Ground state of a quantum graph with one independent loop and three Dirichlet ends

The wires are BC, EF, EG, GH, KO of length 1; IJ, IK, JK, CO of length 2; AB, BE, CD, GI, JO of length 3. On each, the Hamiltonian is −d²/dx². At an end marked O, ψ = 0. At the vertices A to K, ψ is continuous and its outgoing slopes add up to zero. Bound the lowest level λ₁.

Bounds are rounded outwards (lower ones down, upper ones up), and the tabulated energies are rounded up. Gaps come from the printed bounds.

The total length is 28, and cutting AB, CD, EF or GH would isolate a part from O, so rearrangement onto an interval with one free end gives λ₁ ≥ π²/3136 ≥ 0.00314.

The torsion function w solves −w″ = 1. Its vertex values, named after the vertices, obey Σ(own − neighbour's)/ℓ = Σℓ/2, summed over a vertex's wires, of lengths ℓ:

2A − 2B = 9
−2A + 10B − 6C − 2E = 21
−6B + 11C − 2D = 18
−2C + 2D = 9
−2B + 14E − 6F − 6G = 15
−2E + 2F = 1
−6E + 14G − 6H − 2I = 15
−2G + 2H = 1
−2G + 8I − 3J − 3K = 21
−3I + 8J − 3K = 21
−I − J + 4K = 5

So (A, B, C, D, E, F, G, H, I, J, K) = (4206, 3639, 2804, 3371, 4254, 4317, 4081, 4144, 2428, 1686, 1186)/126.

wire | ℓ | w, with x from the first end | maximum | ∫w | ∫w²
AB | 3 | 701/21 − x²/2 | 701/21 at A | 1339/14 | 3054.6
BC | 1 | 1213/42 − 386x/63 − x²/2 | 1213/42 at B | 25.65 | 661.6
BE | 3 | 1213/42 + 197x/63 − x²/2 | 709/21 at E | 1347/14 | 3092.0
CD | 3 | 1402/63 + 3x − x²/2 | 26.75 at D | 1591/21 | 1918.7
EF | 1 | 709/21 + x − x²/2 | 1439/42 at F | 716/21 | 1162.5
EG | 1 | 709/21 − 55x/63 − x²/2 | 709/21 at E | 33.16 | 1099.7
GH | 1 | 583/18 + x − x²/2 | 296/9 at H | 589/18 | 1070.8
GI | 3 | 583/18 − 181x/63 − x²/2 | 583/18 at G | 3349/42 | 2162.8
IJ | 2 | 1214/63 − 35x/18 − x²/2 | 19.27 at I | 33.32 | 560.9
IK | 2 | 1214/63 − 55x/14 − x²/2 | 19.27 at I | 29.35 | 446.9
JK | 2 | 281/21 − 62x/63 − x²/2 | 281/21 at J | 23.46 | 277.9
CO | 2 | 1402/63 − 638x/63 − x²/2 | 22.25 at C | 22.92 | 345.3
JO | 3 | 281/21 − 373x/126 − x²/2 | 281/21 at J | 625/28 | 211.2
KO | 1 | 593/63 − 1123x/126 − x²/2 | 9.413 at K | 4.79 | 30.3

For a positive function, the least value of −w″/w is a lower bound (Barta), so λ₁ ≥ 1/max w ≥ 0.02918. As a trial state, w gives λ₁ ≤ ∫w/∫w² ≈ 609.1/16095, at most 0.03785.

A bound on λ₂ comes from the trace of the Green function. Between vertices it is the inverse R of the conductance matrix, and 189R has the lower triangle

A: 990
B: 423 423
C: 282 282 314
D: 282 282 314 881
E: 279 279 186 186 558
F: 279 279 186 186 558 747
G: 231 231 154 154 462 462 539
H: 231 231 154 154 462 462 539 728
I: 87 87 58 58 174 174 203 203 290
J: 45 45 30 30 90 90 105 105 150 234
K: 33 33 22 22 66 66 77 77 110 96 146

Setting ψ = 0 at all vertices lowers no level, and reduces Σ1/λₙ by T = Σℓ(Rᵤᵤ + Rᵤᵥ + Rᵥᵥ)/3 = (5508 + 1019 + 3780 + 4527 + 1863 + 1559 + 1806 + 3096 + 1348 + 1092 + 952 + 628 + 702 + 146)/567 = 346/7. It leaves the lowest levels π²/9 and π²/9. So 1/λ₁ ≤ T + 9/π², or λ₁ ≥ 0.01986, and 1/λ₂ ≤ T + 18/π² − 1/0.03785, or λ₂ ≥ 0.0402. That barely clears 0.03785.

Grounding one more vertex (ψ = 0 there) gives a lowest level of at most λ₂. The new torsion function peaks at 251/10 for A, 17.12 for B, 21.97 for C, 28.61 for D, 33/2 for E, 20.58 for F, 39/2 for G, 22.95 for H, 138/5 for I, 801/26 for J and 31.25 for K. With E grounded it has A = 33/2, B = 12, C = 11, D = 31/2, F = 1/2, G = 275/62, H = 153/31, I = 271/31, J = 246/31, K = 168/31 and peaks at A, so Barta gives λ₂ ≥ 0.0606.

With more digits, the energy of w is 609.143/16095.0 ≈ 0.037847, and its variance is 28/16095.0 − 0.037847² ≈ 0.0003073. Temple's bound is 0.037847 − 0.0003073/(0.0606 − 0.037847), so λ₁ ≥ 0.02434, no better than Barta's 0.02918. Each further step solves −v″ = w and replaces w by v. The table gives its energy and variance, and Temple's bound both with λ₂ ≥ 0.0606 and with λ₂ ≥ 0.103, which an exact count of levels proves.

step | upper | variance | lower, with 0.0606 | with 0.103 | smaller gap/upper | time so far
1 | 0.03785 | 0.0003073 | 0.02434 | 0.03313 | 12% | <1 ms
2 | 0.036655 | 7.4×10⁻⁶ | 0.03634 | 0.03654 | 0.31% | 3 ms
3 | 0.03659422 | 4.68×10⁻⁷ | 0.0365747 | 0.0365871 | 0.019% | 5 ms
4 | 0.03658925 | 4.4×10⁻⁸ | 0.03658741 | 0.03658858 | 0.0018% | 7 ms